Temple's bound for He₂H₆⁹⁺ as a staggered trigonal dumbbell

Nucleus 1 (charge 2) is at (0,0,0.6); nucleus 2 (charge 2) is at (0,0,−0.6); nuclei 3–5 (charge 1) are at height z = 1.2, 0.72 from the z axis, at azimuths 0°, 120° and 240°; nuclei 6–8 (charge 1) are at height z = −1.2, 0.72 from the z axis, at azimuths 60°, 180° and 300°. They are held fixed. An electron in ℝ³, at distances r₁, …, r₈ from them, has H = −½Δ − 2/r₁ − 2/r₂ − 1/r₃ − … − 1/r₈ in atomic units. We enclose its ground energy E from a trial function's mean ⟨H⟩ and variance σ².

Bounds are rounded outwards (lower ones down, upper ones up), and gaps come from the printed numbers. Each basis's ⟨H⟩ and Eckart's numerator are rounded up, and ρ and Eckart's denominator down.

The point group D₃d makes the sites within {1,2} and {3–8} equivalent. The distances, which the sums use unrounded, are
site | to 1 | to 2 | to 3 | to 4 | to 5 | to 6 | to 7 | to 8 | others' charge/distance, summed | ⟨H⟩ in its 1s orbital
1 | 0 | 1.2 | 0.937 | 0.937 | 0.937 | 1.94 | 1.94 | 1.94 | 6.42 | −8.15
3 | 0.937 | 1.94 | 0 | 1.25 | 1.25 | 2.51 | 2.80 | 2.51 | 5.92 | −5.41

The ground state has no node, so the group leaves it unchanged, and all trial functions below are invariant too. If ρ is at most the next level of that symmetry, then ⟨(H−E)(H−ρ)⟩ ≥ 0, so E ≥ ⟨H⟩ − σ²/(ρ − ⟨H⟩) once ⟨H⟩ < ρ. Birman–Schwinger with N Sturmian shells on each of the 8 sites and a bounded tail certifies these floors under the first three such levels:
N | lowest | second | third | time
2 | −11.4 | −8.54 | −7.34 | 20 ms
4 | −8.93 | −5.80 | −4.83 | 10 ms
6 | −8.68 | −5.44 | −4.44 | 20 ms
8 | −8.64 | −5.40 | −4.38 | 60 ms
12 | −8.62 | −5.39 | −4.35 | 0.3 s
17 | −8.608 | −5.378 | −4.343 | 3.1 s
So take ρ = −5.38.

As a first trial function u, add up
2e^(−0.5rᵢ²) + 10e^(−2.5rᵢ²) + 5e^(−15rᵢ²) for i = 1,2;
e^(−2.5rᵢ²) + e^(−15rᵢ²) for i = 3–8.
With T = −½Δ and V = T − H, normalized u has ⟨T⟩ = 1.86, ⟨V⟩ = 10.34, ‖Tu‖² = 12.73, 2⟨Tu,Vu⟩ = 59.66 and ⟨V²⟩ = 122.96. So ⟨H⟩ is in [−8.49, −8.48] and σ² = ‖Hu‖² − ⟨H⟩² ≈ 12.73 − 59.66 + 122.96 − 72.03, from unrounded integrals, is at most 4.00, which gives E ≥ −8.49 − 4.00/3.1 ≥ −9.79.

Now give each site Gaussians with exponents 0.12×2.5ʲ, j = 0–31 for s, 1–10 for p, 1–6 for d and 2–4 for f, and keep their combinations of that symmetry; the interval integrals take 11 s. Temple uses the Ritz vector, and Lehmann's bound is Temple's maximized over the basis, which grows in j or in angular momentum, whichever gives the smaller σ². The split is the percentage of σ² within 0.05 of a site, from 0.05 to 0.5, and beyond 0.5 (uncertified).
basis | size | ⟨H⟩ | σ² ≤ | split | Temple | Lehmann | its gap/(−E)
s, j≤3 | 8 | −8.421 | 6.04 | 38/55/7 | −10.41 | −9.79 | 16%
s, j≤6 | 14 | −8.594 | 3.55 | 85/14/1 | −9.70 | −9.33 | 8.6%
s, j≤10 | 22 | −8.599 | 0.744 | 90/5/5 | −8.84 | −8.80 | 2.3%
s, j≤15 | 32 | −8.5992 | 0.138 | 51/23/26 | −8.643 | −8.639 | 0.46%
s, j≤20 | 42 | −8.5992 | 0.0769 | 12/42/46 | −8.624 | −8.620 | 0.24%
sp, j≤20 | 72 | −8.60255 | 0.0294 | 26/36/38 | −8.6117 | −8.6109 | 0.097%
spd, j≤20 | 96 | −8.60359 | 0.00896 | 80/12/8 | −8.6064 | −8.6061 | 0.029%
spd, j≤25 | 106 | −8.603596 | 0.00272 | 35/38/27 | −8.60444 | −8.60419 | 0.0069%
spdf, j≤25 | 124 | −8.603629 | 0.000908 | 82/10/8 | −8.60392 | −8.60389 | 0.0030%
spdf, j≤31 | 136 | −8.6036297 | 0.000232 | 29/41/30 | −8.603702 | −8.603685 | 0.00064%
In the last row Temple's bound is 0.000232/3.22 ≈ 7.2×10⁻⁵ under ⟨H⟩, and beats the Sturmian floor −8.608.

Raising the top exponent from 1144 to 111759 divides σ² by 5.4 and lifts Temple's bound by 0.20, while the unrounded ⟨H⟩ moves by 2×10⁻⁵. A missing cusp costs variance in proportion to (charge × ψ)² at the site. The best ψ has |ψ| = 1.3 at {1,2} and |ψ| = 0.21 at {3–8}, which, counting every site, predicts shares of 98% and 2%; within 0.05 of the sites, the row s, j≤10 has 98% and 2%. In the row s, j≤3, Lehmann's vector cuts Temple's error, measured from −8.6036297, 1.5-fold although only 80% of it is the wanted state; 6% is the last row's second Ritz state, at −5.38.

Leaving out some of the 136 functions moves the two unrounded bounds as follows:
left out | ⟨H⟩ rises by | Lehmann falls by
j>10 | 2.2×10⁻⁵ | 0.15
exponents up to 0.3 | 5.7×10⁻⁷ | 2.7×10⁻⁶
p | 0.00046 | 0.0043
d | 0.00052 | 0.0028
f | 3.3×10⁻⁵ | 0.00030
those on {1,2} | 0.13 | 0.62
those on {3–8} | 0.0066 | 0.0057

With ρ = −8.54 from N = 2, Temple's last gap would be 0.0036 in place of 7.2×10⁻⁵. Ignoring symmetry, ρ couldn't exceed the first excited level, about −7.636 (uncertified), which would widen the gap at least 3.3-fold. Lehmann's method with two levels under ρ = −4.35 gives E ≥ −8.603672. Its floor for the second level of this symmetry, with the second Ritz value, puts that level in [−5.37606, −5.37595], which is [3.22756, 3.22773] above E. By Eckart's inequality, at most (⟨H⟩ − E)/(ρ − E) ≤ 4.3×10⁻⁵/3.22 ≤ 1.4×10⁻⁵ of the last Ritz vector's squared norm lies outside the true state. Altogether −8.603672 ≤ E ≤ −8.6036297.